The 2pπ level of CH⁶⁺ at R = 1.5 bohr

An electron in ℝ³ has H = −½Δ − 6/r_A − 1/r_B in atomic units, with A and B fixed 1.5 apart. In ξ = (r_A+r_B)/1.5 and η = (r_B−r_A)/1.5, 2pπ has axial angular momentum m = 1, no node in ξ and no node in η. We enclose the 2pπ eigenvalue E.

Bounds are rounded outwards (lower ones down, upper ones up). Gaps and percentages come from the printed numbers, unless stated otherwise.

At R = 0 the level is the 2p state of charge 7, at −49/8. At large R, 2pπ becomes A's n = 2 parabolic state with n₁ = 0, n₂ = 0, at −9/2. The multipole series −9/2 − 1/R + 1/(6R³) estimates −5.1173, without proof.

With E = −(8/9)p², 2r_Ar_B(H−E) splits into
X = −∂(ξ²−1)∂ + 1/(ξ²−1) + p²(ξ²−1) − 10.5ξ on ξ > 1 and Y = −∂(1−η²)∂ + 1/(1−η²) + p²(1−η²) − 7.5η on |η| < 1.
Let α be X's lowest eigenvalue, and β Y's lowest. Both grow with p, and they cancel at the p of 2pπ. So any p and λ with α ≥ λ ≥ −β prove E ≥ −(8/9)p², and the reverse inequalities prove the reverse.

For a lower bound take p = 2.41 and λ = −3.3, and put ν = 10.5/2p = 525/241 and x = 4.82(ξ−1). Expand in Laguerre functions, f = √x e^(−x/2) Σ cₖLₖ⁽¹⁾(x), whose squared norms go as the binomials C(k+1,1). X is the diagonal 9.64(k+1) − ν(ν−1) − 10.5, plus D†D with D = x d/dx + x/2 − 284/241, minus 2.41/(x+9.64). D†D is a sum of squares that link neighbouring k. The last term is −1/4 plus more squares, since f²x/(x+9.64) is the minimum of (f−d)² + xd²/9.64 over a second series d with coefficients dₖ. Dropping the squares that reach k ≥ 2 can only lower X + 3.3. It leaves a diagonal tail ≥ 18.9 and this form, exact in the proof and rounded here:
−0.3771c₀² + 18.53c₁² + (0.6784c₀ + 2c₁)² + 0.25(c₀ − d₀)² + 0.5(c₁ − d₁)² + 0.05187(d₀ − d₁)².
Gaussian elimination, here and below on the exact form, gives the pivots 0.302 (d₀), 0.126 (c₀), 0.528 (d₁), 8.42 (c₁). Each negative one counts an eigenvalue under λ, and with no negative pivot, α ≥ −3.3.

On series Σ (2l+1)uₗPₗ⁽¹⁾(η) of associated Legendre functions, Y − 3.3 has the form Σ C(l+1,2)[(2l+1)(l²+l−10.8)uₗ² + 7.5(l+2)(uₗ−uₗ₊₁)² + 5.8081(l+2)(l+3)(uₗ−uₗ₊₂)²/(2l+3)]. Dropping the squares that reach l ≥ 7 leaves a tail ≥ 45.2 and this symmetric 6×6 band matrix:
l | diagonal | to l+1 | to l+2 | pivot
1 | 10.04 | −22.5 | −13.94 | 10.0
2 | 90.28 | −90 | −49.78 | 39.9
3 | 495.5 | −225 | −116.2 | 107
4 | 1775 | −450 | −221.8 | 392
5 | 4522 | −787.5 | – | 2523
6 | 9527 | – | – | 8760
With no negative pivot, β ≥ 3.3 and E ≥ −(8/9)(2.41)² ≥ −5.163.

For an upper bound keep every square, but set the coefficients with k ≥ 2 or l ≥ 7 to zero, which can only raise α and β. At p = 2.39, λ = −3.3 and ν = 525/239, X + 3.3 gives
−0.5186c₀² + 18.08c₁² + (0.6967c₀ + 2c₁)² + 2(−0.3033c₁)² + 0.25(c₀ − d₀)² + 0.5(c₁ − d₁)² + 0.05230(d₀ − d₁)² + 0.1569d₁²,
which is about −0.87 at (d₀, c₀, d₁, c₁) = (6, 9, 0, −1), so α < −3.3. Y − 3.3 gives Σ C(l+1,2)[(2l+1)(l²+l−10.8)uₗ² + 7.5(l+2)(uₗ−uₗ₊₁)² + 5.7121(l+2)(l+3)(uₗ−uₗ₊₂)²/(2l+3)], which is about −4886 at (u₁, u₂, u₃, u₄, u₅, u₆) = (200, 75, 22, 5, 1, 0). So β < 3.3 and E < −5.077.

Keeping N Laguerre and L Legendre terms, and tuning p, gives these bounds on E. The spreads are the distances between the two bounds on α, and on β, at the true p.
N | L | α spread | β spread | lower | upper | gap/(−E) | time
0 | 0 | – | – | −15.3 | none | – | 5 ms
2 | 2 | 0.0008 | 7 | −10.9 | −4.6 | 123% | 7 ms
2 | 4 | 0.0008 | 0.4 | −5.36 | −5.11 | 4.9% | 7 ms
2 | 6 | 0.0008 | 0.002 | −5.1266 | −5.1250 | 0.031% | 6 ms
3 | 8 | 1×10⁻⁵ | 3×10⁻⁶ | −5.1252078 | −5.1252007 | 0.00014% | 7 ms
4 | 10 | 4×10⁻⁷ | 1×10⁻⁹ | −5.12520227 | −5.12520208 | 3.7×10⁻⁶% | 7 ms
The first row, with no squares, solves 4p + 5.25/p − 27.5625/p² = 16.25. With long cuts but one whole group of squares omitted, the bound is −8.19 without p²(1−η²) (60% too low), −7.30 without 7.5(1−η) (42% too low), −5.30 without D†D (3.4% too low) and −5.147 without the differences of the dₖ (0.43% too low). The estimate −5.1173 was 0.15% too high.

Uncertified, the eigenfunctions of X and Y for 2pπ have ⟨ξ⟩ = 1.468, ⟨ξ²⟩ = 2.262, ⟨η⟩ = 0.602 and ⟨η²⟩ = 0.437. So ⟨1/r_A⟩ = (4/3)(1.468 + 0.602)/(2.262 − 0.437) = 1.51, ⟨1/r_B⟩ = (4/3)(1.468 − 0.602)/(2.262 − 0.437) = 0.633. Their unrounded values give ⟨−½Δ⟩ = 4.58 and, by the virial theorem, dE/dR = 0.36.

Changing the number of ξ nodes from 0, cuts that reach a gap of 0.01% before rounding give:
level | ξ, η nodes | p | N | L | E
2pπ | 0, 0 | 2.4 | 2 | 7 | [−5.1256, −5.1251]
3pπ | 1, 0 | 1.6 | 4 | 6 | [−2.4007, −2.4005]
4pπ | 2, 0 | 1.3 | 5 | 6 | [−1.3911, −1.3910]
5pπ | 3, 0 | 1.0 | 7 | 5 | [−0.90700, −0.90694]
6pπ | 4, 0 | 0.85 | 12 | 5 | [−0.63784, −0.63781]
Written as −49/(2(n−δ)²), their midpoints have the quantum defects δ ≈ −0.186, −0.195, −0.197, −0.197 and −0.198.